One biased qubit and two modes with transverse and anisotropic coupling

With Pauli matrices X, Y, Z and untruncated oscillators a and b, in units of a's quantum,
H = 0.5X + a†a + 1.5b†b + 0.4X(a + a†) + [(X − 0.5iY)b† + h.c.].
Bound the ground energy E from below, by sums of squares and by constraints on the ground state's moments.

Bounds are rounded outwards (lower ones down, upper ones up). Gaps and percentages come from the printed numbers, unless stated otherwise.

H is real. A Ritz state with up to 10 quanta gives E ≤ −1.40937196, which is S ≈ 0.909 below the uncoupled level at −0.500. Dropping the squares A†A with A = 0.4X + a and 1.5A†A with A = (2/3)X − (1/3)iY + b leaves −149/150 + 0.5X − (2/3)Z, so E ≥ −1.8267, a gap of 0.46 S.

Any other squares A†A may be dropped too, if what remains acts on the qubit alone. Letting A combine a, a†, b, b† and qubit operators of the same symmetry gives −1.4950, closing 79% of that gap. Further terms in A, the best pair first, with the runners-up in brackets:
Zb and Zb†: −1.4331, 94% closed (in their place, the pair with Za would reach about −1.4764 and that with iYa −1.4872).
iYb and iYb†: −1.4182, 98% closed (in their place, the pair with Xb would reach about −1.4210 and that with Xa −1.4278).
Za and Za†: −1.4162, 98% closed (in their place, the pair with Xa would reach about −1.4169 and that with Xb −1.4178).
iYa and iYa†: −1.4115, 99% closed (in their place, the pair with Xa would reach about −1.4155 and that with Xb −1.4155).

Pruned and rounded, such a certificate is H = R + Σ Qᵢⱼvᵢ†vⱼ, with Q positive semidefinite and given by its lower triangle:
v = (X, iY, Z, a, b, b†, iYb, iYb†, Zb, Zb†),
Q = [0.363; 0.076, 0.503; 0.263, 0.173, 0.355; 0.4, 0, 0, 1; 0.216, −0.228, 0.234, 0, 0.451; 0.07, 0.15, 0.11, 0, −0.009, 0.058; 0.274, −0.278, 0.299, 0, 0.572, −0.01, 0.732; 0.07, 0.153, 0.111, 0, −0.01, 0.058, −0.011, 0.06; −0.031, 0.103, −0.02, 0, −0.076, 0.014, −0.077, 0.015, 0.097; 0.091, 0.201, 0.145, 0, −0.014, 0.076, −0.015, 0.077, 0.02, 0.102].
Expanding reproduces H's terms with oscillators, for example:
Xa: 0.4
Xb: 0.216 + 0.07 + 0.103 + 0.201 + 0.299 + 0.111 = 1
iYb: 0.031 + 0.091 + 0.228 + 0.15 = 0.5
a†a: 1
b†b: 0.451 + 0.058 + 0.732 + 0.06 + 0.097 + 0.102 = 1.5
b: −0.278 + 0.153 − 0.02 + 0.145 = 0
Zb: −0.274 − 0.07 + 0.234 + 0.11 = 0
b²: −0.009 − 0.011 + 0.02 = 0
Xb²: −0.015 + 0.015 = 0
Xb†b: −2·0.077 + 2·0.077 = 0
What remains is R = −1.441, so E ≥ −1.441. This short version closes 92% of the first gap.

Allowing every A that is linear in the oscillators is the same as minimizing ⟨H⟩ over moments of degree 2 with all ⟨A†A⟩ ≥ 0, and gives −1.4113. An eigenstate also has ⟨[H, O]⟩ = 0, which that optimum violates. Of the most violated cases, these four gain most, with shares from unrounded bounds:
[H, Xb] = −1 − 0.5Z − 1.5Xb + Zb² − Zb†b has the mean 0.026. Imposed alone, it closes 12% of what is left.
[H, Zb] = 0.5X − iY − iYb − 1.5Zb − 0.8i(Yab + Ya†b) − Xb² + Xb†b − 2i(Yb² + Yb†b) has the mean −0.034. Imposed alone, it closes 8.0% of what is left.
[H, iYb] = −0.5 − Z − 1.5iYb − Zb − 0.8(Zab + Za†b) − 2(Zb² + Zb†b) has the mean −0.042. Imposed alone, it closes 5.1% of what is left.
[H, Xa] = −0.4 − Xa + Zab − Zb†a has the mean 0.012. Imposed alone, it closes 5.0% of what is left.
A ground state has ⟨O†[H, O]⟩ ≥ 0 as well, since O cannot lower its energy. The cases that limit the fourth moments are
O = a²: ⟨0.8Xa†²a + 2a†²a²⟩ ≤ 0.
O = ab: ⟨Xa†b†a − 0.5iYa†b†a + 0.4Xa†b†b + 2.5a†b†ab⟩ ≤ 0.
O = b²: ⟨2Xb†²b − iYb†²b + 3b†²b²⟩ ≤ 0.

In the table O runs over the products whose commutator fits the degree, and ⟨Oᵢ†[H, Oⱼ]⟩ is a positive matrix.
constraints | moments | lower bound | gap/S | time
degree 2: squares | 32 | −1.4113 | 0.0021 | 10 ms
and [H, O] | 32 | −1.4105 | 0.0012 | 10 ms
and O†[H, O] | 32 | −1.4105 | 0.0012 | 20 ms
degree 4: squares alone | 145 | −1.4113 | 0.0021 | 60 ms
and O†[H, O] for O = a², ab, b² | 145 | −1.40952 | 1.6e-4 | 50 ms
and [H, O] | 145 | −1.409431 | 6.5e-5 | 80 ms
and O†[H, O] | 145 | −1.40937198 | 2.2e-8 | 0.1 s
Squares of degree 4 alone gain nothing, as their quartic terms cannot cancel. The solver's residuals are bounded with the ground state's ‖aᵏψ‖ ≤ 0.4ᵏ and ‖bᵏψ‖ ≤ 1, which follow from taking those powers for O. Maximizing ⟨H⟩ under the last row's constraints gives E ≤ −1.4093716 with no trial state.

With ⟨H⟩ held below the Ritz bound, the sixth row encloses these moments of the equal mixture of ground states:
moment | first row's optimum (uncertified) | proved
⟨X⟩ | −0.894 | [−0.9038, −0.9034]
⟨Xa⟩ | −0.358 | [−0.3575, −0.3572]
⟨Xb⟩ | −0.639 | [−0.6360, −0.6358]
⟨iYb⟩ | −0.167 | [−0.1651, −0.1648]
⟨a²⟩ | 0.143 | [0.1429, 0.1430]
⟨a†a⟩ | 0.135 | [0.1361, 0.1363]
⟨b†b⟩ | 0.421 | [0.4191, 0.4193]